A conformal image of the disc, of degree 13 and with twofold symmetry

The region is the image of |z| < 1 under f = z + z³/3 + z⁵/5 + z⁷/7 + z⁹/36 + z¹¹/44 + z¹³/52. Bound the lowest eigenvalue λ of the continuum −∇² with a hard wall.

Bounds are rounded outwards (lower ones down, upper ones up). Gaps and percentages come from the printed bounds.

Here f′ = 1 + z² + z⁴ + z⁶ + z⁸/4 + z¹⁰/4 + z¹²/4. As (1 − z²)f′ = 1 − 3z⁸/4 − z¹⁴/4 has a positive real part, f is close-to-convex and so one-to-one (Kaplan). Pulled back to the disc, with z = r exp(iθ), the problem is −∇²ψ = λ|f′|²ψ. The area is π(1 + 1/3 + 1/5 + 1/7 + 1/144 + 1/176 + 1/208) ≤ 1.69363π, so with j = 2.4048255…, Faber–Krahn gives λ ≥ j²/1.69363 ≥ 3.414. The trial state 1 − r² gives λ ≤ 1/(1/6 + 1/60 + 1/210 + 1/504 + 1/15840 + 1/27456 + 1/43680) ≤ 5.258. The torsion function solves −∇²w₁ = |f′|² term by term:

source | term of w₁ | ∫source×w₁/π
1 | (1 − r²)/4 | 0.159009
r⁴ | (1 − r⁶)/36 | 0.028844
r⁸ | (1 − r¹⁰)/100 | 0.012068
r¹² | (1 − r¹⁴)/196 | 0.006650
r¹⁶/16 | (1 − r¹⁸)/5184 | 0.000264
r²⁰/16 | (1 − r²²)/7744 | 0.000182
r²⁴/16 | (1 − r²⁶)/10816 | 0.000134
2r² × cos 2θ | (r² − r⁴)/6 × cos 2θ | 0.023020
2r⁶ × cos 2θ | (r² − r⁸)/30 × cos 2θ | 0.009786
2r¹⁰ × cos 2θ | (r² − r¹²)/70 × cos 2θ | 0.005441
r¹⁴/2 × cos 2θ | (r² − r¹⁶)/504 × cos 2θ | 0.000868
r¹⁸/8 × cos 2θ | (r² − r²⁰)/3168 × cos 2θ | 0.000151
r²²/8 × cos 2θ | (r² − r²⁴)/4576 × cos 2θ | 0.000111
2r⁴ × cos 4θ | (r⁴ − r⁶)/10 × cos 4θ | 0.005621
2r⁸ × cos 4θ | (r⁴ − r¹⁰)/42 × cos 4θ | 0.003109
r¹²/2 × cos 4θ | (r⁴ − r¹⁴)/360 × cos 4θ | 0.000494
r¹⁶/2 × cos 4θ | (r⁴ − r¹⁸)/616 × cos 4θ | 0.000342
r²⁰/8 × cos 4θ | (r⁴ − r²²)/3744 × cos 4θ | 0.000063
2r⁶ × cos 6θ | (r⁶ − r⁸)/14 × cos 6θ | 0.001707
r¹⁰/2 × cos 6θ | (r⁶ − r¹²)/216 × cos 6θ | 0.000270
r¹⁴/2 × cos 6θ | (r⁶ − r¹⁶)/440 × cos 6θ | 0.000186
r¹⁸/2 × cos 6θ | (r⁶ − r²⁰)/728 × cos 6θ | 0.000136
r⁸/2 × cos 8θ | (r⁸ − r¹⁰)/72 × cos 8θ | 0.000084
r¹²/2 × cos 8θ | (r⁸ − r¹⁴)/264 × cos 8θ | 0.000058
r¹⁶/2 × cos 8θ | (r⁸ − r¹⁸)/520 × cos 8θ | 0.000043
r¹⁰/2 × cos 10θ | (r¹⁰ − r¹²)/88 × cos 10θ | 0.000037
r¹⁴/2 × cos 10θ | (r¹⁰ − r¹⁶)/312 × cos 10θ | 0.000027
r¹²/2 × cos 12θ | (r¹² − r¹⁴)/104 × cos 12θ | 0.000013

The last column adds up to m₁ ≤ 0.25872. The disc with the same torsional rigidity πm₁ has a lower level (Kohler-Jobin), so λ ≥ j²/√(8m₁) ≥ 4.0198. Iterate −∇²wₙ₊₁ = |f′|²wₙ exactly, with mₙ = ∫|f′|²wₙ/π and m₀ = area/π. Then wₙ has the energy m₂ₙ₋₁/m₂ₙ, an upper bound, and the variance m₂ₙ₋₂/m₂ₙ − (m₂ₙ₋₁/m₂ₙ)². From below, Payne–Rayner's (∫ψ)² ≥ (4π/λ)∫ψ² gives λ²ⁿ⁺¹ ≥ 4/m₂ₙ, and Temple can use λ₂ ≥ 6.82, twice Faber–Krahn's bound (Krahn–Szegő).

n | m₂ₙ₋₁ | m₂ₙ | variance | Payne–Rayner | Temple | upper | Temple's gap/upper | time so far
1 | 0.2587176 | 0.05224142 | 7.893 | 4.2463 | 0.725 | 4.953 | 85% | 10 ms
2 | 0.01090943 | 0.002296372 | 0.18 | 4.4483 | 4.663 | 4.7508 | 1.8% | 70 ms
3 | 0.0004846155 | 0.0001023686 | 0.0214 | 4.5288 | 4.723 | 4.7341 | 0.23% | 0.2 s

The best mixtures of the first two, three and four iterates put λ in [4.684, 4.740], [4.7292, 4.7312] and [4.731048, 4.731056]. Against the last upper bound, Faber–Krahn is 28% too low, and Kohler-Jobin 15%.